Ground-state phase diagram of the Ising model on the pyrochlore lattice

The infinite pyrochlore lattice has sites (0,0,0), (1,1,0), (1,0,1), (0,1,1), repeated with periods (2,2,0), (2,0,2) and (0,2,2), with metric R² = x² + y² + z². Each site has a spin σ = ±1, and H = Σ J σᵢσⱼ, counting each pair once, with couplings labelled by symmetry class.

class | R² | example | pairs per site
1 | 2 | (0,0,0) to (1,1,0) | 3
2 | 6 | (0,0,0) to (2,−1,1) | 6

Bound the ground-state energy per site, E₀, for all real J₁ and J₂.

With spatial averages C = ⟨σᵢσⱼ⟩, the energy per site is E = 3J₁C₁ + 6J₂C₂. An inequality that holds in every state of a small cluster can be averaged over all the cluster's symmetry images. That makes it a linear constraint on these moments in any configuration, periodic or not. Below, a, b, c, … are the values on a cluster's sites, in order, and brackets give the classes of their pairs.

On the triangle a (−1,−1,0), b (0,0,0), c (1,0,1) [ab, bc in class 1; ac in 2], ⟨(a−b+c)²⟩ = 3 − 4C₁ + 2C₂ ≥ 1, as the sum is odd, so L₁ = 1 − 2C₁ + C₂ ≥ 0.
On the equilateral triangle a (2,2,0), b (1,0,1), c (3,1,2) [all pairs in class 2], (a+b+c)² ≥ 1 gives L₂ = 1 + 3C₂ ≥ 0.
On (0,0,0), (1,1,0), (2,−1,1) [ab in 1; ac, bc in 2], (a+b−c)² ≥ 1 gives L₃ = 1 + C₁ − 2C₂ ≥ 0.
On (0,0,0), (1,1,0), (1,0,1) [all pairs in class 1], (a+b+c)² ≥ 1 gives L₄ = 1 + 3C₁ ≥ 0.

These enclose a polygon with 4 vertices. As E is linear, its least value at a vertex bounds E₀ from below.

vertex | k with Lₖ = 0 | C₁ | C₂ | E
I | 1, 3 | 1 | 1 | 3J₁ + 6J₂
II | 2, 4 | −1/3 | −1/3 | −J₁ − 2J₂
III | 1, 2 | 1/3 | −1/3 | J₁ − 2J₂
IV | 3, 4 | −1/3 | 1/3 | 2J₂ − J₁

Periodic structures realize these:
I: σ = +1 everywhere.
II: σ = −1 only where y ≡ 0 mod 2 (4-site cell).
III: σ = −1 only where y ≡ 0, 3 mod 4 (8-site cell).
IV: σ = −1 only where 2x + y ≡ 0, 3 mod 4 (8-site cell).

As all 4 are realized, the bound is always exact. A realized vertex is a ground state wherever no adjacent vertex (in brackets) is lower:
I: J₁ + 4J₂ ≤ 0 (III), J₁ + J₂ ≤ 0 (IV).
II: J₁ ≥ 0 (III), J₂ ≥ 0 (IV).
III: J₁ + 4J₂ ≥ 0 (I), J₁ ≤ 0 (II).
IV: J₁ + J₂ ≥ 0 (I), J₂ ≤ 0 (II).

The last table starts from the box in which each moment has its own range, and admits the Lₖ by cluster size. It counts the region's vertices and those that a structure realizes. The searches whose results were kept took 0.9 s.

inequalities | vertices | realized | relative area
none | 4 | 1 | 4.50
up to 3 sites | 4 | 4 | 1.00